The second gap of the optical superlattice 5 cos 2x + 6 cos 4x

An atom on the infinite line has H = −d²/dx² + V with V = 5 cos 2x + 6 cos 4x, of period π, in recoil units. Bound the gap between bands 2 and 3.

Bounds are rounded outwards (lower ones down, upper ones up). Percentages, and bounds on the gap for this V, come from the printed numbers.

V is even, so by Floquet theory gap n lies between the levels aₙ and bₙ that grow out of cos nx and sin nx. Here they are a₂ and b₂, of period π. Subdividing the period proves V ≥ v = −6.53, against −11 from the amplitudes alone.

a₂ is the second level among 1, cos 2x, cos 4x, …, where
V × 1 = 5 cos 2x + 6 cos 4x
V cos 2x = 2.5 + 3 cos 2x + 2.5 cos 4x + 3 cos 6x
V cos 4x = 3 + 2.5 cos 2x + 2.5 cos 6x + 3 cos 8x
Twice the mean of f(H − E)g, for f and g up to cos 4x, is the matrix

  [−2E, 5, 6]
  [5, 7 − E, 2.5]
  [6, 2.5, 16 − E]

At E = 6.94 its pivots in Gaussian elimination (exact in sign) are −13.9, 1.86 and −0.0211. As two are negative, min–max gives a₂ < 6.94. On the omitted waves H − E ≥ q² + v − E, where q ≥ 6 is the wave number. So the Schur complement is at least the matrix minus Σ uuᵀ/(q² + v − E), with u each wave's column of couplings. For the lower bound take E = 6.76:

omitted | u | denominator
cos 6x | (0, 3, 2.5) | 36 − 6.53 − 6.76 = 22.71
cos 8x | (0, 0, 3) | 64 − 6.53 − 6.76 = 50.71

The entries that change are
(2, 2): 0.24 − 9/22.71 ≈ −0.15630
(2, 3): 2.5 − 7.5/22.71 ≈ 2.16975
(3, 3): 9.24 − 6.25/22.71 − 9/50.71 ≈ 8.78731

The pivots become −13.5, 1.69 and 0.0722. As only one is negative, a₂ ≥ 6.76.

b₂ is the lowest level among sin 2x, sin 4x, sin 6x, …, where
V sin 2x = −3 sin 2x + 2.5 sin 4x + 3 sin 6x
V sin 4x = 2.5 sin 2x + 2.5 sin 6x + 3 sin 8x
V sin 6x = 3 sin 2x + 2.5 sin 4x + 2.5 sin 8x + 3 sin 10x
Up to sin 6x the matrix is

  [1 − E, 2.5, 3]
  [2.5, 16 − E, 2.5]
  [3, 2.5, 36 − E]

At E = 0.41 its pivots are 0.590, 5.00 and −0.534. As one is negative, b₂ < 0.41. For the lower bound take E = 0.39:

omitted | u | denominator
sin 8x | (0, 3, 2.5) | 64 − 6.53 − 0.39 = 57.08
sin 10x | (0, 0, 3) | 100 − 6.53 − 0.39 = 93.08

The entries that change are
(2, 2): 15.61 − 9/57.08 ≈ 15.452
(2, 3): 2.5 − 7.5/57.08 ≈ 2.369
(3, 3): 35.61 − 6.25/57.08 − 9/93.08 ≈ 35.404

The pivots become 0.610, 5.21 and 1.72. As none is negative, b₂ ≥ 0.39.

So 6.35 ≤ a₂ − b₂ ≤ 6.55. With other numbers of waves in each sector:

waves | b₂ | a₂ | uncertainty/gap | time
2 | [0.36, 0.60] | [5.2, 8.5] | 55% | 3 ms
3 | [0.3998, 0.4073] | [6.76, 6.94] | 2.9% | 2 ms
4 | [0.40064, 0.40107] | [6.794, 6.824] | 0.48% | 2 ms
5 | [0.4006738, 0.4006827] | [6.79766, 6.79793] | 0.0044% | 2 ms
6 | [0.40067423, 0.40067439] | [6.797678, 6.797714] | 0.00057% | 2 ms

The gap therefore lies in [6.39700361, 6.39703977].

Perturbatively, a₂ − b₂ is about twice the amplitude for scattering from wave number −2 to 2. Keeping only forward steps:
−2 → 0 → 2: 2.5×2.5/4 ≈ 1.563
−2 → 2: 3
Twice their sum is about 9.13, which is 1.43 times the true value.

Changing one amplitude:

amplitude of cos 4x | a₂ − b₂
−6 | [−2.05, −2.04]
0 | [2.12, 2.13]
3 | [4.17, 4.18]
6 | [6.39, 6.40]
12 | [11.3, 11.4]
18 | [16.3, 16.4]

The change of sign proves that gap 2 closes for some amplitude between −6 and 0.